Seven quantum particles joined as a network of 12 bonds: bounds from springs

Seven distinguishable particles of mass 1 move in the one-dimensional continuum at zero total momentum. They are bonded along 12, 13, 16, 23, 24, 25, 26, 36, 37, 45, 46, 56, and H = Σpᵢ²/2mᵢ + Σ_bonds v(r), with ħ = 1. Bound the ground-state energy E for v = ln r and v = r.

Bounds are rounded outwards (lower ones down, upper ones up), and the constants in their formulas in the safe direction; error margins can move even an exact value by one in its last digit. Percentages come from the printed numbers.

If the kinetic energy is at least Σap², with each p conjugate to its bond, then E is at least the sum of the lowest levels e(a) of ap² + v. The naive split divides each particle's 1/2m equally among its bonds. Any springs kr²/2 on the bonds give a split that wastes nothing: if their ground state has ⟨r²⟩ = (1/2)D on a bond, then a = kD²/2 and p = Σₗ⟨rₗ·r⟩pₗ/⟨r²⟩ (optimized Hall–Post). In the tables D, a and e are rounded down in turn, and sums count each bond of a row. For k = 1 the normal modes' z = ω² solve (z − 4)(z − 6)(z⁴ − 14z³ + 65z² − 112z + 56) = 0, and are 0.839, 2.31, 4, 4.69, 6, 6.16, so Σω = ΣD ≈ 11.53.
bonds | naive a | D | a
12, 16 | 1/6 + 1/10 = 4/15 | 0.936956 | 0.438943
13 | 1/6 + 1/8 = 7/24 | 0.975437 | 0.475738
23, 36 | 1/10 + 1/8 = 9/40 | 0.909562 | 0.413651
24, 25, 46, 56 | 1/10 + 1/6 = 4/15 | 0.936248 | 0.438280
26 | 1/10 + 1/10 = 1/5 | 0.816496 | 0.333332
37 | 1/8 + 1/2 = 5/8 | 1.303074 | 0.849000
45 | 1/6 + 1/6 = 1/3 | 0.999999 | 0.499999

For v = ln r, scaling gives e(a) ≥ −0.529838 + (ln a)/2. The best springs obey k ∝ 1/D, solved by iteration (0.06 s) and rounded.
bond | naive e | e at k = 1 | tuned k | D | a | e
12 (×2) | −1.1908 | −0.9416 | 0.85 | 1.01313 | 0.43623 | −0.9447
13 | −1.1460 | −0.9013 | 0.8 | 1.07937 | 0.46601 | −0.9117
23 (×2) | −1.2757 | −0.9713 | 0.87 | 0.98675 | 0.42354 | −0.9594
24 (×4) | −1.1908 | −0.9423 | 0.85 | 1.01559 | 0.43835 | −0.9423
26 | −1.3346 | −1.0792 | 1 | 0.85907 | 0.36900 | −1.0284
37 | −0.7649 | −0.6117 | 0.46 | 1.87601 | 0.80946 | −0.6356
45 | −1.0792 | −0.8765 | 0.77 | 1.11111 | 0.47530 | −0.9018
Summing over bonds gives E ≥ −14.0209 (naive), −11.0637 (k = 1) and −11.0549 (tuned k). Parabolas α + 5.39 kr²/2 that touch v lie above it, so envelope theory gives Σα + (1/2)Σω ≤ −14.8499 + 5.1667 × √5.39, and E ≤ −2.8546. A Gaussian with variances sD has ⟨H⟩ ≤ 1.2917/s + 6 ln s − 7.2620, so E ≤ −10.4767 at s = 0.215. Write it as exp(−ρ²/4s). Any function of this hyperradius ρ sees at most −0.86114∇² + 12 ln ρ − 16.957 in 6 dimensions, the operator that reproduces those terms, so E ≤ −10.6309.
Thus −11.0549 ≤ E ≤ −10.6309. Relative to ⟨T⟩ = 6, the three splits fall short by 57%, 7.2% and 7.1%, and the envelope misses by 130%. Tuning the springs closes 2% of the gap left at k = 1.

For v = r, scaling gives e(a) ≥ 1.01879 a^(1/3). The best springs obey k ∝ 1/√D, solved by iteration (0.06 s) and rounded.
bond | naive e | e at k = 1 | tuned k | D | a | e
12 (×2) | 0.6557 | 0.774260 | 0.93 | 0.969926 | 0.437451 | 0.773382
13 | 0.6756 | 0.795317 | 0.91 | 1.018746 | 0.472218 | 0.793351
23 (×2) | 0.6196 | 0.759094 | 0.94 | 0.942344 | 0.417365 | 0.761359
24 (×4) | 0.6557 | 0.773870 | 0.93 | 0.970913 | 0.438342 | 0.773907
26 | 0.5957 | 0.706388 | 1 | 0.835511 | 0.349039 | 0.717314
37 | 0.8710 | 0.964688 | 0.75 | 1.492368 | 0.835185 | 0.959427
45 | 0.7063 | 0.808613 | 0.89 | 1.048284 | 0.489010 | 0.802645
Summing over bonds gives E ≥ 8.0220 (naive), 9.437194 (k = 1) and 9.437847 (tuned k). Parabolas α + 1.79 kr²/2 that touch v lie above it, so envelope theory gives Σα + (1/2)Σω ≤ 3.6691 + 5.5012 × √1.79, and E ≤ 11.0293. A Gaussian with variances sD has ⟨H⟩ ≤ 1.3753/s + 9.5918 √s, so E ≤ 9.4879 at s = 0.435. Functions of its hyperradius see at most −0.91687∇² + 4.0817 ρ in 6 dimensions, so E ≤ 9.4721.
Thus 9.437847 ≤ E ≤ 9.4721. Relative to the best upper bound, the three splits fall short by 15%, 0.37% and 0.36%, and the envelope misses by 16%. Tuning the springs closes 2% of the gap left at k = 1.